Raising a 2-RDM bound without knowing the answer: the valence electrons of the N⁻ ion

The N⁻ ion. We keep 6 electrons in 7 localized RHF/cc-pVDZ orbitals, and freeze the other 2. Filled in the mean field: 1 = s(N), 2 = px(N), 3 = py(N). Empty: 4 = pz(N), 5 = outer py(N), 6 = outer px(N), 7 = outer s(N). Outer orbitals lie beyond the valence shells.

H = Σ h_pq E_pq + ½ Σ (pq|rs)(E_pq E_rs − δ_qr E_ps), where E_pq = a_p†a_q + b_p†b_q, and a and b annihilate up and down electrons. Our bounds are for this finite model, defined by these rounded integrals, with h_pq = h_qp, (pq|rs) = (qp|rs) = (rs|pq) and all others zero. All energies are in millihartree.
h11 = −3382, h22 = −2800, h33 = −2800, h44 = −2998, h55 = −1800, h66 = −1800, h77 = −1595, h17 = 622, h26 = 751, h35 = 751
(11|11) = 660, (11|22) = 618, (11|33) = 618, (11|44) = 667, (11|55) = 577, (11|66) = 577, (11|77) = 560, (22|22) = 623, (22|33) = 561, (22|44) = 603, (22|55) = 530, (22|66) = 580, (22|77) = 532, (33|33) = 623, (33|44) = 603, (33|55) = 580, (33|66) = 530, (33|77) = 532, (44|44) = 728, (44|55) = 574, (44|66) = 574, (44|77) = 566, (55|55) = 573, (55|66) = 521, (55|77) = 513, (66|66) = 573, (66|77) = 513, (77|77) = 499
(12|12) = 127, (13|13) = 127, (14|14) = 136, (15|15) = 42, (16|16) = 42, (17|17) = 96, (23|23) = 31, (24|24) = 33, (25|25) = 15, (26|26) = 139, (27|27) = 41, (34|34) = 33, (35|35) = 139, (36|36) = 15, (37|37) = 41, (45|45) = 18, (46|46) = 18, (47|47) = 38, (56|56) = 26, (57|57) = 89, (67|67) = 89
(11|17) = −148, (11|26) = −174, (11|35) = −174, (22|17) = −129, (22|26) = −162, (22|35) = −146, (33|17) = −129, (33|26) = −146, (33|35) = −162, (44|17) = −151, (44|26) = −178, (44|35) = −178, (55|17) = −132, (55|26) = −149, (55|35) = −164, (66|17) = −132, (66|26) = −164, (66|35) = −149, (77|17) = −107, (77|26) = −129, (77|35) = −129
(12|16) = −42, (12|27) = −21, (12|67) = 98, (13|15) = −42, (13|37) = −21, (13|57) = 98, (14|47) = −22, (15|37) = 40, (15|57) = −30, (16|27) = 40, (16|67) = −30, (17|26) = 105, (17|35) = 105, (23|25) = −8, (23|36) = −8, (23|56) = 25, (24|46) = −14, (25|36) = 15, (25|56) = −7, (26|35) = 108, (27|67) = −13, (34|45) = −14, (36|56) = −7, (37|57) = −13

We want a good lower bound on the energy E of the lowest singlet, and will compare with a trial state only at the end. The variational 2-RDM (two-electron reduced density matrix) lower bound, or bootstrap, is a semidefinite program. Its unknowns are the one- and two-body moments (expectation values), and it minimizes ⟨H⟩ under conditions that the true state meets. The moments that it finds, the minimizer, need not be those of any state. They can be taken real, and averaged over spin rotations and the changes of orbitals' signs that leave H unchanged. We start with the sum rules ⟨N⟩ = 6, ⟨E_pq N⟩ = 6⟨E_pq⟩ and ⟨S²⟩ = 0, and with ⟨O†O⟩ ≥ 0 for every O that removes two electrons (the P condition), adds two (Q) or moves one (G). At each step we try further conditions, going on to larger ones, up to a limit, if none gains much. We shortlist them by their results, and from that list keep the cheapest that gains at least two thirds as much as the best.

For orbital 1, say, α1 = a1†a1, β1 = b1†b1, α1′ = 1 − α1, n1 = E11, m1 = 2 − n1, S1 is its spin, and s1 and d1 project on single and double occupation. Numbers are computed in floating point unless they are called proved. Proved bounds are rounded outwards. Unproved energies and gains can be off by 1 in their last digit, as we round them so that they add up. Working uses the printed numbers, an expectation value given without working uses the unrounded moments, and a 0 may be a small number rounded.

Step 1. P, Q and G give −9534.681. We show a few of the moments, rounded, in units of 10⁻⁴.
moment | meaning | minimizer
n4 | electrons in pz(N) | 1244
m2 | holes in px(N) | 794
m3 | holes in py(N) | 794
m2n4 | holes in px(N) times electrons in pz(N) | 1004
m3n4 | holes in py(N) times electrons in pz(N) | 1004
m1n4 | holes in s(N) times electrons in pz(N) | 493
S2·S4 | spin correlation of px(N) and pz(N) | −149
S3·S4 | spin correlation of py(N) and pz(N) | −149
S2·S6 | spin correlation of px(N) and outer px(N) | −57
E42² | a pair from px(N) to pz(N) | −2356
E43² | a pair from py(N) to pz(N) | −2356
E41² | a pair from s(N) to pz(N) | −1987

Erdahl's T1 condition is ⟨O†O + OO†⟩ ≥ 0 for any sum O of products of three annihilators. The three-body terms cancel. T2 is like T1, but for products of a creator followed by two annihilators. The negative eigenvalues of the whole T1 matrix, over spin orbitals, add up to −1166 in those units, with most weight on products of the orbitals 147 (17%), 145 (9%), 146 (9%) and 235 (9%). Those of T2 add up to −4857, led by 1†23 (6%), 1†17 (5%), 1†12 (4%) and 1†13 (4%).

To find the numbered tests, we scan thousands of simple inequalities at the minimizer, and pick a few that it breaks, favouring short ones with a large estimated gain.

(1) X = β4 + α7 − α1′ takes integer values, so X(X − 1) ≥ 0.
⟨½X(X − 1)⟩ = ⟨α1′ − α1′β4 − α1′α7 + β4α7⟩ = 141 − 129 − 68 + 16 = −40, which is impossible.

(2) The spin of pz(N) can couple to s(N) only while that holds one electron, and S1·S4 is −¾ in a singlet and ¼ in a triplet. So S1·S4 ≤ ¼ s1.
⟨¼ s1 − S1·S4⟩ = ¼(11) − 17 = −14.25, which is impossible.

T2′ extends T2 by letting each of its two squares add its own single annihilators, on any of the same orbitals, to O. Braces limit O to some orbitals. Three sets in braces give the orbitals for each of O's three factors. Doublet or quartet limits O to that spin. We can ask that a few orbitals have a positive reduced density matrix, with only the electron numbers and spins that the other orbitals can complete. Its higher moments are new unknowns, shared with any other condition on those orbitals.
A condition's cost is its number of Lagrange multipliers: one for an equation or inequality, and r(r + 1)/2 for each spin block with r rows, which makes 3724 for P, Q and G. Its least eigenvalue is that of its matrix at the current minimizer, in the moments' units, with a row for each distinct product of operators. Its gain is the rise in the bound when we add it and solve again. A density matrix has a row for each allowed state. Higher moments are chosen to make the least eigenvalue as large as possible, even where kept conditions share them.
To search for good orbitals for a type of condition, we estimate the gains of many choices, solve with up to three of the most promising, and list the best. Other candidates may just take the orbitals of a numbered test. In all we solve with 14 conditions, and list 8.
condition | cost | least eigenvalue | gain
(1) alone | 1 | – | 0.800
density matrix of {1,4} | 15 | −7.3 | 0.245
(2) for every choice of orbitals | 42 | – | 0.701
quartet T2 on {1,5,6,7}†{1}{2,3,7} | 78 | −38 | 2.167
T2′ on {1,7} | 81 | −10 | 0.327
T2 on {1}†{1,2,6}{1,4,7} | 189 | −32 | 0.656
T1 on {4}{1,2,3}{5,6,7} | 216 | −56 | 1.712
T1 on {1,4,6,7} | 220 | −54 | 0.964
We keep quartet T2 on {1,5,6,7}†{1}{2,3,7}, and the bound rises to −9532.514.

Step 2. From here on we mostly pick moments that have changed a lot, or that a test below depends on.
moment | meaning | last minimizer | minimizer
n4n7 | electrons in pz(N) times electrons in outer s(N) | 96 | 13
n6n7 | electrons in outer px(N) times electrons in outer s(N) | 94 | 121
S2·S4 | spin correlation of px(N) and pz(N) | −149 | −74
S3·S4 | spin correlation of py(N) and pz(N) | −149 | −74
E52E63 | electrons from px(N) to outer py(N) and from py(N) to outer px(N) | 255 | 140

The negative eigenvalues of T1 add up to −770, led by 147 (15%), 235 (10%), 236 (10%) and 237 (8%). Those of T2 add up to −3330, led by 1†23 (5%), 7†26 (3%), 7†35 (3%) and 2†17 (3%).

(3) X = β4 + α7 + β7 − α1′ takes integer values, so X(X − 1) ≥ 0.
⟨½X(X − 1)⟩ = ⟨α1′ − α1′β4 − α1′α7 − α1′β7 + β4α7 + β4β7 + α7β7⟩ = 145 − 99 − 62 − 53 + 2 + 4 + 29 = −34, which is impossible.

(4) This tests the amplitude for moving two electrons from px(N) and outer py(N) to py(N) and outer px(N) with the T2 operators u = b7†a2a5, v = b7†a3a6 and w = b6†a3a7, writing (u,v) for ⟨u†v + vu†⟩.
(u,u) = ⟨α2α5β7′ + α2′α5′β7⟩ = ⟨α5 − α2′α5 + α2′β7 − α5β7⟩ = 109 − 18 + 32 − 43 = 80
(v,v) = ⟨α3α6β7′ + α3′α6′β7⟩ = ⟨α6 − α3′α6 + α3′β7 − α6β7⟩ = 109 − 18 + 32 − 43 = 80
(w,w) = ⟨α3β6′α7 + α3′β6α7′⟩ = ⟨α7 + α3′β6 − α3′α7 − β6α7⟩ = 82 + 36 − 29 − 43 = 46
(u,v) = ⟨a3†a6†a5a2⟩ = −90
(u,w) = 0
(v,w) = ⟨−a7†b7†b6a6⟩ = −23
For O = 3u + 3v + w, (O,O) = 9(80) + 9(80) + 46 + 18(−90) + 6(0) + 6(−23) = −272, which is impossible.

We solve with 17 conditions, and list 9.
condition | cost | least eigenvalue | gain
(3) alone | 1 | – | 0.135
(4) with any coefficients | 6 | −15 | 0.293
T2′ on {1,2} | 81 | 17 | 0.000
density matrix of {1,4,7} | 105 | −2.7 | 0.845
T1 on {4}{1,2,3}{5,6,7} | 216 | −19 | 0.446
T1 on {1,4,6,7} | 220 | −20 | 0.373
T2 on {3,5,7} | 423 | −15 | 0.172
T1 on {1,4}{5,6,7}{1,2,3,4} | 786 | −29 | 1.402
quartet T2 on {2,5,6,7}†{2,5,6,7}{3,5,6,7} | 820 | −22 | 1.224
We keep T1 on {1,4}{5,6,7}{1,2,3,4}, and the bound rises to −9531.112.

Step 3.
moment | meaning | last minimizer | minimizer
d5 | outer py(N) doubly occupied | 53 | 56
m2 | holes in px(N) | 729 | 960
n4 | electrons in pz(N) | 1148 | 1589
n7 | electrons in outer s(N) | 165 | 136
E42² | a pair from px(N) to pz(N) | −2576 | −3227

The negative eigenvalues of T1 add up to −328, led by 244 (8%), 344 (8%), 226 (8%) and 335 (8%). Those of T2 add up to −2423, led by 5†35 (3%), 6†26 (3%), 4†26 (2%) and 4†35 (2%).

(5) This tests the spins and occupations of py(N), outer py(N) and outer s(N) with the T2 operators u = b5†a3a5, v = b6†a3a6, w = b7†a3a7 and x = b1†a1a5.
(u,u) = ⟨α3α5β5′ + α3′α5′β5⟩ = ⟨α5 − α3′α5 + α3′β5 − α5β5⟩ = 108 − 104 + 68 − 56 = 16
(v,v) = ⟨α3α6β6′ + α3′α6′β6⟩ = ⟨α6 − α3′α6 + α3′β6 − α6β6⟩ = 108 − 17 + 33 − 56 = 68
(w,w) = ⟨α3α7β7′ + α3′α7′β7⟩ = ⟨α7 − α3′α7 + α3′β7 − α7β7⟩ = 68 − 20 + 28 − 17 = 59
(x,x) = ⟨α1β1′α5 + α1′β1α5′⟩ = ⟨α1′ − α1′β1′ − α1′α5 + β1′α5⟩ = 118 − 81 − 21 + 29 = 45
(u,v) = ⟨−a5†b6†b5a6⟩ = −23
(u,w) = ⟨−a5†b7†b5a7⟩ = −25
(u,x) = ⟨−a1†b5†b1a3⟩ = −8
(v,w) = ⟨−a6†b7†b6a7⟩ = −25
(v,x) = 0
(w,x) = 0
For O = 4u + 2v + 2w + x, (O,O) = 16(16) + 4(68) + 4(59) + 45 + 16(−23) + 16(−25) + 8(−8) + 8(−25) + 4(0) + 4(0) = −223, which is impossible.

We solve with 16 conditions, and list 7.
condition | cost | least eigenvalue | gain
(5) alone | 1 | – | 0.200
T2 on {1,2} | 39 | 18 | 0.000
T1 on {3,5}{1,4,5,7}{1,4,5,7} | 451 | −7.5 | 0.308
T2′ on {2,3,4} | 606 | −5.5 | 0.069
quartet T2 on {2,5,6,7}†{2,5,6,7}{3,5,6,7} | 820 | −11 | 0.913
T1 on {1,3,4,5,7} | 875 | −10 | 0.314
quartet T2 on {5,6,7}†{1,3,5,6,7}{2,3,5,6,7} | 1035 | −12 | 0.913
We keep quartet T2 on {2,5,6,7}†{2,5,6,7}{3,5,6,7}, and the bound rises to −9530.199.

Step 4.
moment | meaning | last minimizer | minimizer
d7 | outer s(N) doubly occupied | 17 | 22
S2·S4 | spin correlation of px(N) and pz(N) | −123 | −56
S3·S4 | spin correlation of py(N) and pz(N) | −123 | −30
E71² | a pair from s(N) to outer s(N) | −449 | −537
E32E65 | electrons from px(N) to py(N) and from outer py(N) to outer px(N) | −267 | −239

The negative eigenvalues of T1 add up to −373, led by 226 (12%), 344 (9%), 335 (9%) and 244 (8%). Those of T2 add up to −2061, led by 5†35 (3%), 4†26 (2%), 6†35 (2%) and 6†26 (2%).

(6) This tests the amplitude for moving two electrons from px(N) and outer py(N) to py(N) and outer px(N) with the T2 operators u = b6†b3a6, v = b7†b3a7, w = b5†b3a5 and x = b6†a2b5.
(u,u) = ⟨β3α6β6′ + β3′α6′β6⟩ = ⟨α6 − β3′α6 + β3′β6 − α6β6⟩ = 107 − 42 + 23 − 52 = 36
(v,v) = ⟨β3α7β7′ + β3′α7′β7⟩ = ⟨α7 − β3′α7 + β3′β7 − α7β7⟩ = 69 − 36 + 24 − 22 = 35
(w,w) = ⟨β3α5β5′ + β3′α5′β5⟩ = ⟨α5 − β3′α5 + β3′β5 − α5β5⟩ = 107 − 69 + 103 − 50 = 91
(x,x) = ⟨α2β5β6′ + α2′β5′β6⟩ = ⟨β5 − α2′β5 + α2′β6 − β5β6⟩ = 107 − 35 + 68 − 12 = 128
(u,v) = ⟨−a6†b7†b6a7⟩ = −22
(u,w) = ⟨−a5†b6†b5a6⟩ = −17
(u,x) = ⟨−a6†b3†b5a2⟩ = −51
(v,w) = ⟨−a5†b7†b5a7⟩ = −23
(v,x) = 0
(w,x) = 0
For O = 5u + 4v + 2w + 2x, (O,O) = 25(36) + 16(35) + 4(91) + 4(128) + 40(−22) + 20(−17) + 20(−51) + 16(−23) + 16(0) + 8(0) = −272, which is impossible.

We solve with 17 conditions, and list 8.
condition | cost | least eigenvalue | gain
T2′ on {1,2} | 81 | 16 | 0.000
density matrices of all pairs | 315 | −0.48 | 0.001
T2 on {5,6,7}†{2,3}{5,6,7} | 837 | −15 | 0.306
T1 on {1,2,4,6,7} | 875 | −22 | 0.159
quartet T2 on {5,6,7}†{1,3,5,6,7}{2,3,5,6,7} | 1035 | −3.6 | 0.125
quartet T2 on {2,3,5,6,7} | 1275 | −16 | 0.304
T2 on {1,6,7}†{3,5}{1,2,6,7} | 1476 | −18 | 0.612
T1 on {1,7}{2,3,4,5,6}{2,3,4,5,6} | 1485 | −20 | 0.215
The last addition has cut the gain of quartet T2 on {5,6,7}†{1,3,5,6,7}{2,3,5,6,7} from 0.913 to 0.125. We keep T2 on {1,6,7}†{3,5}{1,2,6,7}, and the bound rises to −9529.587.

Step 5.
moment | meaning | last minimizer | minimizer
m2 | holes in px(N) | 880 | 848
S2·S3 | spin correlation of px(N) and py(N) | −69 | −41
S3·S4 | spin correlation of py(N) and pz(N) | −30 | −62
E43² | a pair from py(N) to pz(N) | −3295 | −3424
E61E72 | electrons from s(N) to outer px(N) and from px(N) to outer s(N) | −317 | −216

The negative eigenvalues of T1 add up to −366, led by 335 (13%), 226 (12%), 244 (9%) and 344 (9%). Those of T2 add up to −1972, led by 4†26 (4%), 3†16 (3%), 5†35 (3%) and 3†15 (2%).

(7) This tests the amplitude for moving two electrons from px(N) and outer py(N) to py(N) and outer px(N) with the T2 operators u = b4†a3a4, v = b2†a2a3, w = b4†a4a5 and x = b6†a2a5.
(u,u) = ⟨α3α4β4′ + α3′α4′β4⟩ = ⟨α4 − α3′α4 + α3′β4 − α4β4⟩ = 31
(v,v) = ⟨α2β2′α3 + α2′β2α3′⟩ = ⟨β2′ − α2′β2′ + α2′α3′ − β2′α3′⟩ = 68
(w,w) = ⟨α4β4′α5 + α4′β4α5′⟩ = ⟨β4 − α4β4 + α4α5 − β4α5⟩ = 72
(x,x) = ⟨α2α5β6′ + α2′α5′β6⟩ = ⟨α5 − α2′α5 + α2′β6 − α5β6⟩ = 126
(u,v) = ⟨a2†b4†b2a4⟩ = 38
(u,w) = ⟨−a5†a3α4 + a5†a3β4⟩ = 26
(u,x) = 0
(v,w) = 0
(v,x) = ⟨−a3†b6†b2a5⟩ = −52
(w,x) = ⟨−a4†b6†b4a2⟩ = −16
For O = 5u − 4v − 2w − 2x, (O,O) = 25(31) + 16(68) + 4(72) + 4(126) − 40(38) − 20(26) − 20(0) + 16(0) + 16(−52) + 8(−16) = −345, which is impossible.

We solve with 17 conditions, and list 9.
condition | cost | least eigenvalue | gain
(7) alone | 1 | – | 0.037
density matrices of all pairs | 315 | 0.03 | 0.000
T2 on {2,4,6}†{2,4}{3,5} | 378 | −8.1 | 0.056
T2 on {2,4,6} | 423 | −9.6 | 0.006
T2′ on {1,4,7} | 606 | −2.8 | 0.010
quartet T2 on {2,5,6,7}†{1,3,5,6,7}{2,3,5,6,7} | 1830 | −3.3 | 0.310
T1 on {1,2,3,5,6,7} | 2695 | −15 | 0.262
quartet T2 on {1,2,3,4,5,6}†{1,3,4,5,7}{2,3,4,5,7} | 4095 | −15 | 0.344
T1 on {1,2,3}{1,3,4,5,6,7}{2,3,4,5,6,7} | 4774 | −31 | 0.390
We keep quartet T2 on {2,5,6,7}†{1,3,5,6,7}{2,3,5,6,7}, and the bound rises to −9529.277.

We stop here, as the conditions' gains have become small next to their total so far.

How much is still missing? The bound has risen by 5.404, while the sum of T2's negative eigenvalues, in units of 10⁻³, has gone from −486 to −200. But that sum can't see what T2 itself misses, so a small one doesn't mean a small gap. To know, we need an upper bound.
A configuration lists the number of electrons in each orbital. The upper bound comes from a trial state, here the lowest singlet eigenvector, at −9524.575. Its main configurations, with their weights rounded down, are 2220000 91.8%, 2202000 2.5%, 2022000 2.5%, 0222000 0.62%, 2110110 0.59%, 1210101 0.37%. So the gap was 10.106 and is now 4.702, with 53% of it closed.

These five additions cost 4990. Leaving out each addition in turn would lose 0.054, 0.183, 0.000, 0.742 and 0.310. So quartet T2 on {2,5,6,7}†{2,5,6,7}{3,5,6,7} could now be dropped. For comparison, P, Q and G would leave 5.610 with all of T1 at a cost of 6958, or 0.318 with all of T2′ at a cost of 74781.

For the conditions that we kept, the Lagrange multipliers write H as a constant plus terms with nonnegative expectation values (a sum-of-squares certificate, too long to print). Rounding them and the trial state, checking in exact arithmetic and rounding the result outwards proves −9529.277 ≤ E ≤ −9524.574.
Evaluating the certificate in the trial state shows where the remaining gap is, rounded so as to add up: 1.273 in P, 0.241 in Q, 1.126 in G, 0.299 in quartet T2 on {1,5,6,7}†{1}{2,3,7}, 0.484 in T1 on {1,4}{5,6,7}{1,2,3,4}, 0.811 in T2 on {1,6,7}†{3,5}{1,2,6,7} and 0.468 in quartet T2 on {2,5,6,7}†{1,3,5,6,7}{2,3,5,6,7}. The other condition has under 0.001.